A massless particle in a harmonic trap with a Gaussian dimple in two dimensions: local-energy bounds for a nonlocal operator

In the continuum in two dimensions (ħ = c = 1), H = |p| + V(r), where |p| = √(−∇²) and V = r²/2 − 5e^(−2r²). Bound the lowest level E for m = 0, |m| = 1 and |m| = 3. Gaps are relative to the kinetic energy.

Bounds are rounded outwards (lower ones down, upper ones up). Gaps come from the printed numbers.

Dividing out r^|m| turns each sector into the radial problem in D = 2 + 2|m| dimensions. The kernel of |p| is negative off the diagonal, so Barta's inequality survives: E ≥ inf L, with L = V + (|p|ψ)/ψ, for any positive ψ. Take ψ = z^h Q(z), with z = a²/(a² + r²), h = (D + 1)/2 and a polynomial Q. Since z^h is the Poisson kernel, |p| acts on it by a derivative in a, and further derivatives give |p|z^(h+j) = z^h Tⱼ(z)/a, with T₀ = 2hz − 1 and Tⱼ₊₁ = Tⱼ + [Tⱼ/2 − (1 − z)(hTⱼ + zTⱼ′)]/(h + j). For each number of terms, a is chosen anew and linear programs choose Q, which is rounded to integers, and interval arithmetic proves each infimum. The tables show L at a few radii, the Ritz upper bound from the same functions, and the gap between the two bounds.

For m = 0, D = 2, and the recursion starts with T₀ = −1 + 3z, T₁ = −1/3 − 2z + 5z², T₂ = −1/5 − 3z/5 − 3z² + 7z³ and T₃ = −1/7 − 12z/35 − 6z²/7 − 4z³ + 9z⁴.
- a = 0.6 and Q = 1 give L = V + (−5 + 15z)/3 ≥ −1.8, tightest at r ≈ 0.30. This ψ has ⟨|p|⟩ = 5/3 and ⟨V⟩ ≈ −3.1366.
- a = 0.8 and Q = 1 + 18z give L = V + (−35 − 165z + 450z²)/(4Q) ≥ −1.72, tightest at r = 0.
- a = 0.8 and Q = 1 + 8z + 4z² give L = V + (−67 − 231z + 420z² + 420z³)/(12Q) ≥ −1.611, tightest at r ≈ 0.37.
- a = 1 and Q = 4 + 55z − 68z² + 147z³ give L = V + (−446 − 1614z + 5295z² − 15960z³ + 19845z⁴)/(15Q) ≥ −1.5641, tightest at r ≈ 0.34.
- a = 1 and Q = 8 + 704z − 1030z² + 1742z³ − 82z⁴ − 21z⁵ give L ≥ −1.56236, tightest at r ≈ 0.26 and 0.66.
terms | L(0.06) | L(0.2) | L(0.4) | L(0.8) | L(2) | lower | upper | gap | lower bound's time
1 | −1.68 | −1.76 | −1.76 | −0.94 | 0.74 | −1.8 | −1.469 | 16% | 7 ms
2 | −1.71 | −1.69 | −1.59 | −1.20 | −1.53 | −1.72 | −1.558 | 8.0% | 0.2 s
3 | −1.531 | −1.574 | −1.609 | −1.417 | −1.434 | −1.611 | −1.5614 | 2.5% | 0.2 s
4 | −1.5607 | −1.5627 | −1.5638 | −1.5622 | −1.237 | −1.5641 | −1.56180 | 0.11% | 0.3 s
6 | −1.56193 | −1.56230 | −1.56214 | −1.56149 | −1.4865 | −1.56236 | −1.561815 | 0.027% | 0.4 s
With up to eight terms Ritz reaches −1.561816, which leaves a gap of 0.027% of the kinetic energy, itself about 2.02.

For |m| = 1, D = 4, and the recursion starts with T₀ = −1 + 5z, T₁ = −1/5 − 2z + 7z², T₂ = −3/35 − 3z/7 − 3z² + 9z³ and T₃ = −1/21 − 4z/21 − 2z²/3 − 4z³ + 11z⁴.
- a = 0.6 and Q = 1 give L = V + (−5 + 25z)/3 ≥ 0.22, tightest at r ≈ 0.67. This ψ has ⟨|p|⟩ = 10/3 and ⟨V⟩ ≈ −2.7844.
- a = 0.8 and Q = 1 + 3z give L = V + (−8 − 5z + 105z²)/(4Q) ≥ 0.467, tightest at r ≈ 0.56 and 1.4.
- a = 0.5 and Q = 85 − 106z + 42z² give L = V + (−674 + 6190z − 8680z² + 3780z³)/(5Q) ≥ 0.479, tightest at r ≈ 0.26 and 0.63.
- a = 1 and Q = 2 + z + 4z² + 7z³ give L = V + (−302 + 520z − 1015z² + 840z³ + 8085z⁴)/(105Q) ≥ 0.5054, tightest at r ≈ 0.44 and 1.1.
- a = 1 and Q = 1 + 4486z − 9567z² + 15765z³ − 7936z⁴ + 1695z⁵ give L ≥ 0.51351, tightest at r ≈ 0.34 and 0.71.
terms | L(0.1) | L(0.3) | L(0.6) | L(1.2) | L(3) | lower | upper | gap | lower bound's time
1 | 1.55 | 0.87 | 0.25 | 0.44 | 3.15 | 0.22 | 0.549 | 11% | 6 ms
2 | 0.723 | 0.574 | 0.470 | 0.492 | 2.859 | 0.467 | 0.5166 | 1.6% | 0.2 s
3 | 0.702 | 0.486 | 0.483 | 0.621 | 3.251 | 0.479 | 0.5181 | 1.3% | 0.2 s
4 | 0.5260 | 0.5102 | 0.5099 | 0.5103 | 3.353 | 0.5054 | 0.51513 | 0.32% | 0.3 s
6 | 0.51573 | 0.51359 | 0.51377 | 0.51526 | 1.945 | 0.51351 | 0.51497 | 0.048% | 0.4 s
With up to eight terms Ritz reaches 0.51496, which leaves a gap of 0.048% of the kinetic energy, itself about 3.04.

For |m| = 3, D = 8, and the recursion starts with T₀ = −1 + 9z, T₁ = −1/9 − 2z + 11z², T₂ = −1/33 − 3z/11 − 3z² + 13z³ and T₃ = −5/429 − 12z/143 − 6z²/13 − 4z³ + 15z⁴.
- a = 1 and Q = 1 give L = V + (−1 + 9z) ≥ 2.73, tightest at r ≈ 1.8. This ψ has ⟨|p|⟩ = 4 and ⟨V⟩ ≈ −0.73221.
- a = 1.2 and Q = 5 − 11z + 10z² give L = V + (−2020 + 31815z − 74745z² + 64350z³)/(594Q) ≥ 3.161, tightest at r ≈ 0 and 1.1.
- a = 1.2 and Q = 33 − 45z + 13z² + 34z³ give L = V + (−20585 + 272130z − 393030z² + 23595z³ + 364650z⁴)/(858Q) ≥ 3.204, tightest at r ≈ 0.86 and 1.5.
- a = 1.2 and Q = 1 + 31342z − 121396z² + 205411z³ − 161334z⁴ + 51005z⁵ give L ≥ 3.221, tightest at r ≈ 0.56, 0.99 and 1.7.
- With two terms the search removed under 15% of the error, so no bound is listed.
terms | L(0.2) | L(0.6) | L(1.2) | L(2.5) | L(6) | lower | upper | gap | lower bound's time
1 | 3.06 | 3.36 | 3.13 | 3.37 | 17.24 | 2.73 | 3.268 | 15% | 8 ms
3 | 3.208 | 3.277 | 3.171 | 4.015 | 17.67 | 3.161 | 3.2463 | 2.4% | 0.2 s
4 | 3.235 | 3.234 | 3.221 | 3.919 | 17.60 | 3.204 | 3.2379 | 0.96% | 0.3 s
6 | 3.365 | 3.223 | 3.229 | 3.689 | 16.18 | 3.221 | 3.2354 | 0.41% | 0.5 s
With up to eight terms Ritz reaches 3.2353, which leaves a gap of 0.40% of the kinetic energy, itself about 3.54.

The step from m = 0 to |m| = 1 is between 2.0753 and 2.0774.